A band-filling lower bound for the Hubbard model on the simple hexagonal lattice at n = 1/4

Spin-½ electrons move on an infinite three-dimensional lattice. The bond vectors, in the lattice basis, are of two types:
  α: (1,0,0), (0,1,0), (1,1,0), with t = 1
  β (between layers): (0,0,1), with t = 0.5
Each site has eight bonds.

  H = −Σ_bonds t T_ij + Σ_sites U d_i,

with T_ij = Σ_σ (c†_iσ c_jσ + h.c.), n_i = n_i↑ + n_i↓ and d_i = n_i↑ n_i↓. Here U = 8. There are n = 1/4 electrons per site, and e is the ground-state energy per site. How well does Pauli's principle for the Hubbard operators bound e?

Bounds are rounded outwards (lower ones down, upper ones up). Gaps and percentages come from the printed numbers.

All sites are equivalent, so a ground state averaged over lattice symmetries and spin rotations has ⟨n_iσ⟩ = 1/8. Split c_σ into ξ_σ = c_σ(1 − n_−σ) and η_σ = c_σ n_−σ. Their mean anticommutators are 7/8 and 1/8, with no cross term. On a site Σ_σ η†η = 2d and ξ†η = 0, so for any μ and λ, H − μN is a quadratic form in (ξ, η). Each level ε of the hopping matrix gives it the block [[ε − μ, ε − λ], [ε − λ, ε − μ + 4]]. Since 0 ≤ A†A ≤ {A, A†} for any sum A of these operators, the matching block of occupations lies between 0 and diag(7/8, 1/8). Its least energy f is the sum of the negative eigenvalues of that diagonal matrix times the form's block. They solve E² − τE + D = 0, with τ the product's trace and D its determinant. With both spins,
  e ≥ 0.25μ + 2 avg f(ε),
where avg is the mean over the levels.

The band is ε = −2 cos k₁ − 2 cos k₂ − cos k₃ − 2 cos(k₁ + k₂). Let w sum the products of t over the walks of j steps from the origin to each site. By j:
    1: 1 on (−1,−1,0), (−1,0,0), (0,−1,0), (0,1,0), (1,0,0), (1,1,0); 0.5 on (0,0,−1), (0,0,1). Σw² = 6.5.
    2: 6.5 on (0,0,0); 2 on 12 sites; 1 on 18 sites; 0.25 on (0,0,−2), (0,0,2). Σw² = 108.375.
    3: 16.5 on 6 sites; 12 on (0,0,0); 9.375 on (0,0,−1), (0,0,1); 6 on 12 sites; 3 on 36 sites; 1.5 on 12 sites; 1 on 6 sites; 0.75 on 12 sites; 0.125 on (0,0,−3), (0,0,3). Σw² = 2749.0625.
    4: 108.375 on (0,0,0); 66 on 6 sites; 54 on 6 sites; 37 on 6 sites; 31.5 on 12 sites; 24 on (0,0,−1), (0,0,1); 16 on 12 sites; 12 on 30 sites; 9.25 on (0,0,−2), (0,0,2); 6 on 30 sites; 4 on 12 sites; 3 on 24 sites; 2 on 12 sites; 1.5 on 12 sites; 1 on 6 sites; 0.5 on 12 sites; 0.0625 on (0,0,−4), (0,0,4). Σw² ≈ 85785.
The moment M_j = avg ε^j is (−1)^j w at the start, and M_2j = Σw². These and longer walks give M_1 = 0, M_2 = 6.5, M_3 = −12, M_4 = 108.375, M_5 = −420, M_6 = 2749.0625, M_7 = −14017.5 and M_8 ≈ 85785. Numbers marked ≈ are rounded from exact fractions, which the later steps use.

A site's |t| add up to 7, so x = ε/7 lies in [−1, 1], and any polynomial p(x) ≤ f there gives a bound. It suffices that p ≤ 0, p ≤ τ and p² − τp + D ≥ 0, which exact root isolation confirms. The mean of x^j is M_j/7^j, shown rounded where it is long.
  μ = −2.6, λ = −4.3: τ = ε + 3.1, D = 0.065625ε − 931/6400, p = −2.997x² + 0.958x − 0.096, and −0.65 + 2(−0.096 − 2.997 × 13/98) gives e ≥ −1.6372.
  μ = −3.7, λ = −5: τ = ε + 4.2, D = 0.153125ε + 2443/6400, p = −2.822x⁴ + 1.317x³ + 0.082x² − 0.055x − 0.005, and −0.925 + 2(−0.005 + 0.082 × 13/98 + 1.317 × (−12/343) − 2.822 × 0.045137) gives e ≥ −1.2602.
  μ = −3.3, λ = −4.8: τ = ε + 3.8, D = 0.109375ε + 147/1280, p = 3.055x⁶ − 0.332x⁵ − 4.751x⁴ + 2.083x³ + 0.003x² − 0.056x − 0.004, and −0.825 + 2(−0.004 + 0.003 × 13/98 + 2.083 × (−12/343) − 4.751 × 0.045137 − 0.332 × (−0.024990) + 3.055 × 0.023367) gives e ≥ −1.2475.
For the last, with each entry rounded from its exact value:
ε | τ | D | roots | f | p
−7 | −3.200 | −0.651 | −3.392, 0.192 | −3.392 | −3.392
−5.25 | −1.450 | −0.459 | −1.717, 0.267 | −1.717 | −1.720
−3.5 | 0.300 | −0.268 | −0.389, 0.689 | −0.389 | −0.474
−1.75 | 2.050 | −0.077 | −0.037, 2.087 | −0.037 | −0.040
0 | 3.800 | 0.115 | 0.030, 3.770 | 0 | −0.004
1.75 | 5.550 | 0.306 | 0.056, 5.494 | 0 | −0.003
3.5 | 7.300 | 0.498 | 0.069, 7.231 | 0 | −0.030
5.25 | 9.050 | 0.689 | 0.077, 8.973 | 0 | −0.204
7 | 10.800 | 0.880 | 0.082, 10.718 | 0 | −0.002

Upper bounds come from trial states. Uncorrelated sites, filled at random so as to minimize just the on-site terms, have energy 0. A Hartree–Fock state with no appreciable local spins and about equal densities on all sites gives e ≤ −1.0872. Separate rods holding 7/12 of the bonds, in matrix-product states of bond dimension 50, give e ≤ −0.9792. A gap is the distance from a lower bound to −1.0872, relative to the energy 1.0872 gained over the uncorrelated sites.

Higher degrees use longer walks:
highest degree allowed | μ | λ | lower bound | gap | seconds
2 | −2.6 | −4.3 | −1.6372 | 51% | 0.3
4 | −3.7 | −5 | −1.2602 | 16% | 0.3
6 | −3.3 | −4.8 | −1.2475 | 15% | 0.2
8 | −3.35 | −4.68 | −1.2151 | 12% | 0.4
12 | −3.45 | −4.53 | −1.2006 | 10% | 0.4
16 | −3.41 | −4.43 | −1.1950 | 9.9% | 0.7
24 | −3.44 | −4.33 | −1.1909 | 9.5% | 1

Bounding the two parts of H separately gives −1.2214 for the free band (at degree 24) and 0 for the on-site term, a gap of 12%. The table's last row closes 23% of that. With λ = μ, so that no multiple of ξ†η = 0 is added to H − μ Σ c†c, degree 24 gives −1.2106 in place of −1.1909.

Anderson's bound instead spreads one cell of H − μN over equivalent terms of an operator h on the sites 001 010 011 021 111 121, numbered from 1, and takes its lowest level over all particle numbers. Sites are named by position, so 100 is the site at (1,0,0). The best weights, at μ = −6.06, round to
  h = −1.32(T_13 + T_34)/2 − 0.28(T_15 + T_46)/2 − 1.22(T_35 + T_36)/2 − 0.18 T_56 − 0.5 T_23 + 1.74(d_1 + d_4)/2 + 0.59 d_2 + 3.59 d_3 + 2.08(d_5 + d_6)/2 + 1.35(n_1 + n_4)/2 + 0.41 n_2 + 2.7 n_3 + 1.6(n_5 + n_6)/2.
With 0, 1, 2, … electrons the lowest levels are about 0.00, −0.159, −0.159, 0.33, 1.08, 1.98, 2.94, 4.32, 5.76, 7.54, 9.57, 13.47, 20.12. The proved minimum gives e ≥ −0.1591 − 6.06 × 0.25 = −1.6741.
Below, U varies, and new upper bounds are from mean-field states.
U | separate parts | degree 24 | cluster | upper bound
2 | −1.2214 | −1.2019 | −1.7250 | −1.1809
4 | −1.2214 | −1.1945 | −1.7047 | −1.1497
8 | −1.2214 | −1.1909 | −1.6741 | −1.0872
16 | −1.2214 | −1.1877 | −1.6364 | −0.9600
32 | −1.2214 | −1.1845 | −1.6006 | −0.9326
The cluster never beats the degree-24 bound here.

Result: −1.1909 ≤ e ≤ −1.0872, a gap of 9.5%. The lower bound comes from band filling at degree 24, by a separate certificate that is not shown.